Choosing moments to bound the energy of a hexagonal antiprism in the Hubbard model

The 12 sites have one orbital each, and the 24 bonds are 1–2–…–12, 1–3, 1–11, 1–12, 2–4, 2–12, 3–5, 4–6, 5–7, 6–8, 7–9, 8–10, 9–11 and 10–12. The Hamiltonian is H = −t Σ hᵢⱼ + U Σ nᵢ↑nᵢ↓, where hᵢⱼ = Σσ (c†ᵢσ cⱼσ + h.c.) hops along a bond. Here t = −1 and U = 4, so energies are in units of |t|.

E₀ is the lowest energy of this finite lattice model with 14 electrons. Which of 11 families of constraints raise a lower bound on it most cheaply?

Bounds are rounded outwards (lower ones down, upper ones up). Unless stated otherwise, gaps and percentages come from the printed numbers.

The one-electron levels are −2 (four times), −0.732 (twice), 0 (three times), 2.732 (twice) and 4, so 14 free electrons leave an open shell, with two in the three orbitals at 0, at a total of −18.93. With the interaction, the best determinant found, which breaks spin symmetry with |n↑ − n↓| up to 0.57, gives E₀ ≤ −3.700, and a Lanczos vector of spin 0 over 627,264 determinants gives E₀ ≤ −5.220. Their difference, 1.520, serves as the correlation energy.

A ground state makes the matrix ⟨A†B⟩ positive semidefinite for A, B in any list of operators, and has ⟨A†(Σnᵢ − 14)⟩ = 0, so the least ⟨H⟩ under these conditions is a lower bound. The first list has 1, cᵢσ, nᵢ, nᵢ↑nᵢ↓, cᵢ↑cᵢ↓, the spins Sᵢ and their adjoints. Averaging over spin rotations and the 24 permutations of the sites that preserve H leaves 38 unknown moments, and the bound is −10.929. No state has the optimal moments found. They make site 1 empty, single and double with probabilities p₀ = 0.000, p₁ = 0.833 and p₂ = 0.167, for which Cauchy–Schwarz limits √(⟨h₁₂⟩² + ⟨h₁₃⟩² + ⟨h₁,₁₁⟩² + ⟨h₁,₁₂⟩²) to √(8p₁)(√p₀ + √p₂) = 1.05, yet they have √(0.911² + 0.667² + 0.667² + 0.911²) = 1.60.

At site 1 the equations of motion are
  [c₁↑, H] = c₂↑ + c₃↑ + c₁₁↑ + c₁₂↑ + 4n₁↓c₁↑,
  [n₁↓c₁↑, H] = 4n₁↓c₁↑ + (n₁↓c₂↑ − S⁻₁c₂↓ + c†₂↓c₁↑c₁↓) + (n₁↓c₃↑ − S⁻₁c₃↓ + c†₃↓c₁↑c₁↓) + (n₁↓c₁₁↑ − S⁻₁c₁₁↓ + c†₁₁↓c₁↑c₁↓) + (n₁↓c₁₂↑ − S⁻₁c₁₂↓ + c†₁₂↓c₁↑c₁↓).
They suggest some of these 11 candidates, each taken together with adjoints, spin-rotated images and i ↔ j:
- Hubbard operators: nᵢ↓cᵢ↑ on the 12 sites
- bond hops: c†ᵢσ cⱼσ′ on the 24 bonds
- bond pairs: cᵢσ cⱼσ′ on the 24 bonds
- spin-dressed electrons: Sᶻᵢcⱼ↑ + S⁻ᵢcⱼ↓ on the 24 bonds
- charge-dressed electrons: nᵢcⱼ↑ on the 24 bonds
- exchange operators: Sᵢ·Sⱼ on the 24 bonds
- assisted hops: Σσ (nᵢ,−σ − ½)c†ᵢσ cⱼσ on the 24 bonds
- distant spin dressings: Sᶻᵢcₖ↑ + S⁻ᵢcₖ↓ on the 24 pairs i, k two bonds apart
- distant charge dressings: nᵢcₖ↑ on the 24 pairs i, k two bonds apart
- two-site density matrices: ρ ⪰ 0 on the 24 bonds
- three-site density matrices: ρ ⪰ 0 on the 48 connected triples

Each round tries every candidate left. The table gives the share of the remaining gap that it closes, and in brackets the moments that it adds. Of those that close at least 2% and a third of the round's largest share, the best per added moment is kept. A row ends when its family is kept. Nothing tried in round 6 reaches 2%, so we stop there. Figures for sets whose bounds aren't printed use unrounded values.

candidate | round 1 | round 2 | round 3 | round 4 | round 5 | round 6
Hubbard operators | 65% (12)
bond hops | 43% (97) | 3% (95) | 4% (86) | 0% (78) | 0.2% (71) | 0% (67)
bond pairs | 11% (49) | 0% (47) | 0% (43) | 0% (43) | 0% (39) | 0% (39)
spin-dressed electrons | 0% (80) | 50% (93)
charge-dressed electrons | 9% (77) | 8% (90) | 3% (155) | 4% (215)
exchange operators | 0% (38) | 0% (38) | 0% (36) | 0% (32) | 0% (32) | 0% (29)
assisted hops | 21% (165) | 0% (159) | 0% (156) | 0% (156) | <0.1% (140) | 0% (132)
distant spin dressings | 0% (80) | 32% (95) | 32% (168)
distant charge dressings | 0% (78) | 9% (93) | 3% (173) | 4% (220) | 8% (204)
two-site density matrices | 12% (4) | 0% (0) | 0% (0) | 0% (0) | 0% (0) | 0% (0)
three-site density matrices | 30% (160) | 4% (152) | 9% (125) | 0% (119) | 0.2% (97) | <0.1% (97)

round | added | moments | largest block | seconds for the kept set | E₀ ≥ | gap/correlation energy
1 | Hubbard operators | 50 | 6 | 0.07 | −7.232 | 132%
2 | spin-dressed electrons | 143 | 18 | 0.2 | −6.227 | 66%
3 | distant spin dressings | 311 | 30 | 0.8 | −5.905 | 45%
4 | charge-dressed electrons | 526 | 42 | 2.4 | −5.876 | 43%
5 | distant charge dressings | 730 | 54 | 5.7 | −5.823 | 40%

The spin-dressed electrons work together with the Hubbard operators: they raise the bound by under 0.001 in round 1, but by 1.005 in round 2. Once the Hubbard operators are in, the gain from bond hops falls from 2.464 to 0.064. Leaving one family out of the final set multiplies its gap by 4.6 (Hubbard operators), 1.85 (spin-dressed electrons), 1.49 (distant spin dressings), 1.09 (charge-dressed electrons) and 1.09 (distant charge dressings).

Here are some uncertified moments of the optima found, beside the symmetry-averaged trial state's. Spin correlations are left out where the energy needn't fix them yet.

moment | round 1 | round 2 | round 5 | trial state
⟨n₁↑n₁↓⟩ | 0.218 | 0.232 | 0.238 | 0.244
⟨h₁₂⟩ | −0.765 | −0.786 | −0.821 | −0.968
⟨h₁₃⟩ | −0.711 | −0.661 | −0.615 | −0.443
⟨S₁·S₂⟩ | – | −0.168 | −0.166 | −0.215
⟨S₁·S₃⟩ | – | −0.141 | −0.092 | −0.020

The mean occupations per one-electron orbital, each rounded on its own, are:

level | round 1 | round 2 | round 5 | trial state
−2.000 | 1.975 | 1.954 | 1.938 | 1.918
−0.732 | 1.578 | 1.865 | 1.822 | 1.815
0.000 | 0.937 | 0.710 | 0.768 | 0.784
2.732 | 0.053 | 0.113 | 0.107 | 0.128
4.000 | 0.026 | 0.097 | 0.087 | 0.092

With the multipliers checked in interval arithmetic, the families kept give −5.823 ≤ E₀ ≤ −5.220. For other values of U, here is the bracket with the first list and Hubbard operators, and the share of it that one more family closes.

U | −8 | −2 | 1 | 2 | 8 | 16
E₀ ≤ | −62.680 | −28.152 | −15.080 | −11.529 | 5.320 | 23.301
E₀ ≥ | −64.707 | −29.141 | −15.683 | −12.699 | 2.685 | 20.641
bond hops | 0% | 0% | 0% | 0.3% | 3% | 0.5%
bond pairs | 0% | 0% | 0% | 0% | 0% | 0%
spin-dressed electrons | 10% | 12% | 44% | 48% | 51% | 51%
charge-dressed electrons | 37% | 16% | 4% | 7% | 9% | 12%
exchange operators | 0% | 0% | 0% | 0% | 0% | 0%
assisted hops | 0.3% | 0% | 0% | 0% | 0% | 5%
distant spin dressings | 3% | 21% | 40% | 35% | 35% | 39%
distant charge dressings | 5% | 16% | 15% | 12% | 7% | 6%
two-site density matrices | 0% | 0% | 0% | 0% | 3% | 13%
three-site density matrices | 12% | 0.4% | 0% | <0.1% | 12% | 22%